The one-dimensional soft-Coulomb model of [H–He–H–H]²⁺

Three electrons on a continuous line repel by w(r) = 1/√(r² + 1), in atomic units. Fixed nuclei of charges 1, 2, 1 and 1 at x = −4.5, −1.5, 0.5 and 4.5 attract each with v(x) = −1/√((x + 4.5)² + 1) − 2/√((x + 1.5)² + 1) − 1/√((x − 0.5)² + 1) − 1/√((x − 4.5)² + 1). E is the lowest quartet. Nuclear repulsion is not included.

Bounds, including those on v, orbital energies and Onsager's cost, are rounded outwards (lower ones down, upper ones up). Gaps and the percentage recovered come from the printed numbers.

Cutting the line at ±12 with Neumann conditions can only lower E, and v ≥ −0.463 outside. With one, two or three electrons out there, their repulsion dropped and the rest bounded as below, the energy is at least −4.001 − 0.463 = −4.464, −2.492 − 2 × 0.463 = −3.418 or −3 × 0.463 = −1.389. So a lower bound for |x| < 12 holds on the whole line, up to −4.464.

At the nuclei, v(−4.5) = −1 − 2/√10 − 1/√26 − 1/√82 = −1.939, v(−1.5) = −1/√10 − 2 − 1/√5 − 1/√37 = −2.928, v(0.5) = −1/√26 − 2/√5 − 1 − 1/√17 = −2.333 and v(4.5) = −1/√82 − 2/√37 − 1/√17 − 1 = −1.682. Inside the cuts, orbitals 1 to 5 have energies of at least −2.492, −1.926, −1.618, −1.411, −1.194. Dropping w gives E ≥ −2.492 − 1.926 − 1.618 = −6.036.

Onsager: w is positive definite, so the three electrons with countercharges 0.6, 0.9, 0.7 and 0.5 at −4.5, −1.5, 0.5 and 4.5 have energy ≥ 0, self-terms included. In place of their repulsion, v becomes −0.4/√((x + 4.5)² + 1) − 1.1/√((x + 1.5)² + 1) − 0.3/√((x − 0.5)² + 1) − 0.5/√((x − 4.5)² + 1), at a cost of ½(3 + 0.6² + 0.9² + 0.7² + 0.5²)w(0) + 0.63w(2) + 0.54w(3) + 0.35w(4) + 0.42w(5) + 0.45w(6) + 0.3w(9) ≤ 3.182. The new levels inside the cuts give E ≥ −1.125 − 0.754 − 0.621 − 3.182 = −5.682, recovering 36% of w's effect (about 0.990).

A preliminary trial state gives E ≤ −5.04. Bazley's inequality w ≥ P[P(w + c)⁻¹P]⁻¹P − c holds for any projection P and shift c > 0. If P keeps the orbital products with energy under the cutoff −5.04 + 3c, all others stay at or above −5.04, and a finite matrix gives the bound. Projected singly, the pairs in the orbitals (1,2,3), even or odd under exchange, would trade means for harmonic means:
pair | number | ⟨w⟩ | 1/⟨1/(w + 0.02)⟩ − 0.02
(1,2) odd | 1 | 0.546 − 0.102 ≈ 0.444 | 0.393
(1,3) odd | 1 | 0.409 − 0.033 ≈ 0.376 | 0.328
(2,3) odd | 1 | 0.435 − 0.128 ≈ 0.307 | 0.246
First order is about −6.036 + 0.444 + 0.376 + 0.307 ≈ −4.909. The cutoff −4.98 keeps ten quartets and gives −5.068. The best trial state's main configurations in the first eight orbitals have these uncertified weights.
orbitals | energy | in that matrix's lowest state | in the best trial state
(1,2,3) | −2.492 − 1.926 − 1.618 = −6.036 | 0.5428 | 0.5303
(1,2,4) | −2.492 − 1.926 − 1.411 = −5.829 | 0.2665 | 0.2568
(1,3,4) | −2.492 − 1.618 − 1.411 = −5.521 | 0.1132 | 0.1243
(1,2,5) | −2.492 − 1.926 − 1.194 = −5.612 | 0.0727 | 0.0762
(1,4,5) | −2.492 − 1.411 − 1.194 = −5.097 | 0.0034 | 0.0045
(2,3,4) | −1.926 − 1.618 − 1.411 = −4.955 | left out | 0.0026
(1,3,5) | −2.492 − 1.618 − 1.194 = −5.304 | 0.0008 | 0.0014
all others | – | 0.0006 | 0.0039

Rayleigh–Ritz with walls at ±12 gives upper bounds, and gaps are relative to w's effect, 0.990.
c | cutoff | Neumann states | lower | upper | gap | time
0.02 | −4.98 | 10 | −5.068 | −5.039 | 2.9% | 30 ms
0.2 | −4.44 | 26 | −5.0525 | −5.0429 | 0.97% | 30 ms
0.5 | −3.54 | 81 | −5.0477 | −5.0453 | 0.24% | 40 ms
1 | −2.04 | 301 | −5.04643 | −5.04597 | 0.046% | 70 ms
2 | 0.96 | 1153 | −5.046150 | −5.046091 | 0.0060% | 0.60 s
At the fixed cutoff −2.04, c = 0.05 gives −5.04730, c = 0.5 gives −5.04666, c = 1 gives −5.04643 and c = 1.1 gives only the omitted states' −2.04 − 3 × 1.1 = −5.34. Altogether −5.046150 ≤ E ≤ −5.046091.

Moving the four nuclei gives:
spacings | nuclear repulsion | that plus E
2, 1, 3 | 3.5906 | [−2.21931, −2.21900]
2.5, 1.5, 3.5 | 2.8938 | [−2.51245, −2.51224]
3, 2, 4 | 2.40476398 | [−2.641387, −2.641327]
3.5, 2.5, 4.5 | 2.0512 | [−2.69505, −2.69468]
4.5, 3.5, 5.5 | 1.5810 | [−2.74488, −2.74472]
The total falls at each step outwards.